Order of two Bloch levels at Γ in a simple cubic lattice with space group Pa3̄

A particle in the infinite continuum has H = −∇² + V, with

V = C₁
C₁ = cos(2x + y) − cos(2x − y) + cyclic

Lengths are in units of a/2π and energies of (2πħ/a)²/2m, for a cube of side a. Reciprocal vectors G = (h, j, l) have integer entries, and |G|² = h² + j² + l².

At Bloch vector k = (0, 0, 0), sector A is even under (x, y, z) → (x, −y + π, z + π) and (x + π, y, −z + π), and odd under (−x + π, y + π, z). Sector B is even under (x + π, y, −z + π), and odd under (−x + π, y + π, z) and (x, −y + π, z + π). Bound their lowest levels, E_A and E_B, and Δ = E_B − E_A. “+ cyclic” adds the two images, under x → y → z → x, of all the terms before it in its sum.

Bounds are rounded outwards (lower ones down, upper ones up). Percentages, and bounds on Δ for this V, come from the printed numbers.

Term by term V ≥ −(1×6) = −6, and subdividing the cell proves V ≥ v = −4.62.

Sector A has symmetrized waves of kinetic energy 1, 2, 3, …, of which twelve are needed.

function | kinetic energy t | mean square
f₁ = sin y | 1 | 1/2
f₂ = cos y sin z | 2 | 1/4
f₃ = sin x cos y cos z | 3 | 1/8
f₄ = sin 2x | 4 | 1/2
f₅ = sin y cos 2z | 5 | 1/4
f₆ = sin x sin y sin 2z | 6 | 1/8
f₇ = sin 2x cos 2y | 8 | 1/4
f₈ = sin 2x sin 2y sin z | 9 | 1/8
f₉ = sin 3y | 9 | 1/2
f₁₀ = cos 3y sin z | 10 | 1/4
f₁₁ = sin x cos y cos 3z | 11 | 1/8
f₁₂ = sin 3y cos 2z | 13 | 1/4

C₁f₁ = −f₂ − f₄ − 2 f₆ + f₇ + f₁₀
Vf₁ = −f₂ − f₄ − 2 f₆ + f₇ + f₁₀
C₁f₂ = −(1/2) f₁ − f₃ + (1/2) f₅ − f₈ − (1/2) f₉ + f₁₁ + (1/2) f₁₂
Vf₂ = −0.5 f₁ − f₃ + 0.5 f₅ − f₈ − 0.5 f₉ + f₁₁ + 0.5 f₁₂

So f₁ has energy θ = 1, and squared couplings (after normalization) w₂ = 1²/2 = 0.5, w₄ = 1² = 1, w₆ = 2²/4 = 1, w₇ = 1²/2 = 0.5 and w₁₀ = 1²/2 = 0.5. Orthogonal to f₁ and f₂, H ≥ t + v ≥ 3 − 4.62 = −1.62. So E = −1.79 is a lower bound if the Schur complement of H − E on f₁ and f₂ is nonnegative. Each other function lowers that by at most the product of its couplings over t + v − E, which leaves 1/2 × [[a, b], [b, c]], with
a = 2.79 − 1/1.17 − 1/3.17 − 0.5/5.17 − 0.5/7.17 ≥ 1.453
c = 1.895 − 0.25/0.17 − 0.125/2.17 − 0.5/6.17 − 0.25/8.17 − 0.125/10.17 ≥ 0.242
b = −0.5
As a > 0 and ac ≥ b², E_A ≥ −1.79. From above, f₁ + u f₂ has energy (1 − u + u²)/(1 + 0.5 u²), and u = 0.73 gives E_A ≤ 0.64.

Sector B starts at t = 1, 2, 2, …, of which twelve are needed.

function | t | mean square
g₁ = cos y | 1 | 1/2
g₂ = sin y sin z | 2 | 1/4
g₃ = sin x sin y cos z | 3 | 1/8
g₄ = sin 2x sin z | 5 | 1/4
g₅ = cos y cos 2z | 5 | 1/4
g₆ = sin x cos y sin 2z | 6 | 1/8
g₇ = sin 2x sin 2y | 8 | 1/4
g₈ = sin 2x cos 2y sin z | 9 | 1/8
g₉ = cos 3y | 9 | 1/2
g₁₀ = sin 3y sin z | 10 | 1/4
g₁₁ = sin x sin y cos 3z | 11 | 1/8
g₁₂ = cos 3y cos 2z | 13 | 1/4

C₁g₁ = −g₂ − 2 g₆ − g₇ − g₁₀
Vg₁ = −g₂ − 2 g₆ − g₇ − g₁₀
C₁g₂ = −(1/2) g₁ − g₃ − g₄ + (1/2) g₅ + g₈ + (1/2) g₉ + g₁₁ − (1/2) g₁₂
Vg₂ = −0.5 g₁ − g₃ − g₄ + 0.5 g₅ + g₈ + 0.5 g₉ + g₁₁ − 0.5 g₁₂

Here θ = 1, and w₂ = 1²/2 = 0.5, w₆ = 2²/4 = 1, w₇ = 1²/2 = 0.5 and w₁₀ = 1²/2 = 0.5. Keeping g₁ and g₂, with E = −2.63 below 2 − 4.62:
a = 3.63 − 1/4.01 − 0.5/6.01 − 0.5/8.01 ≥ 3.235
c = 2.315 − 0.25/1.01 − 0.625/3.01 − 0.5/7.01 − 0.25/9.01 − 0.125/11.01 ≥ 1.749
b = −0.5
As a > 0 and ac ≥ b², E_B ≥ −2.63. From above, g₁ + u g₂ has energy (1 − u + u²)/(1 + 0.5 u²), and u = 0.73 gives E_B ≤ 0.64.

So far −3.27 ≤ Δ ≤ 2.43, which leaves the order open. Now let P project on a sector's n functions of least kinetic energy, listed above or not. Ritz's upper bound ignores the rest. Schur's lower bound keeps the couplings to them, but lowers V to −4.62 among them. Aronszajn's lowers W = V + 4.62 ≥ 0 to WP(PWP)⁻¹PW, and also bounds the second level, which Temple's inequality needs.

sector | n | Ritz (upper) | Schur | Aronszajn | Temple | (upper − best lower)/splitting | time
A | 1 | 1.00 | −2.79 | −2.66 | no bound | 2954% | 5 ms
A | 3 | 0.59 | −1.29 | −1.03 | no bound | 1308% | 4 ms
A | 7 | 0.36 | −0.49 | −0.30 | −2.67 | 533% | 5 ms
A | 16 | 0.11 | −0.03 | −0.02 | −0.47 | 105% | 7 ms
A | 38 | 0.0288 | 0.0244 | 0.0246 | −0.0137 | 3.4% | 9 ms
A | 86 | 0.025378 | 0.025281 | 0.025284 | 0.023779 | 0.076% | 21 ms
A | 193 | 0.02529441 | 0.02529427 | 0.02529427 | 0.02529045 | 0.00011% | 80 ms
B | 1 | 1.00 | −2.77 | −2.65 | no bound | 2946% | 4 ms
B | 3 | 0.64 | −1.95 | −1.69 | no bound | 1881% | 3 ms
B | 7 | 0.49 | −0.36 | −0.19 | −4.98 | 549% | 3 ms
B | 19 | 0.192 | 0.125 | 0.131 | −0.292 | 49% | 5 ms
B | 43 | 0.1521 | 0.1484 | 0.1485 | 0.0975 | 2.9% | 10 ms
B | 100 | 0.149202 | 0.149169 | 0.149170 | 0.148274 | 0.026% | 24 ms
B | 224 | 0.14917325 | 0.14917321 | 0.14917320 | 0.14917164 | 3.2×10⁻⁵% | 0.1 s

Hence 0.12387880 ≤ Δ ≤ 0.12387898, and A is lower. The table's percentages take the splitting as 0.12387889. Among all the levels at this k (uncertified), E_A is shared by bands 2 to 4 and E_B is shared by bands 5 to 7.

First-order perturbation theory gives Δ = 0, missing the splitting. Second order gives 1 − 0.5/1 − 1/3 − 1/5 − 0.5/7 − 0.5/9 ≈ −0.160 for A, which is provably too low, by about 150% of |Δ|. For B it gives 1 − 0.5/1 − 1/5 − 0.5/7 − 0.5/9 ≈ 0.173, which is provably too high, by about 19% of |Δ|.

With λV in place of V, the two unrounded second-order sums predict Δ ≈ 0.3333 λ².

λ | predicted | certified Δ
−1 | 0.333 | [0.123, 0.124]
0.25 | 0.0208 | [0.0194, 0.0195]
0.5 | 0.0833 | [0.0636, 0.0637]
1 | 0.333 | [0.123, 0.124]
2 | 1.33 | [0.0812, 0.0813]
4 | 5.33 | [0.0166, 0.0167]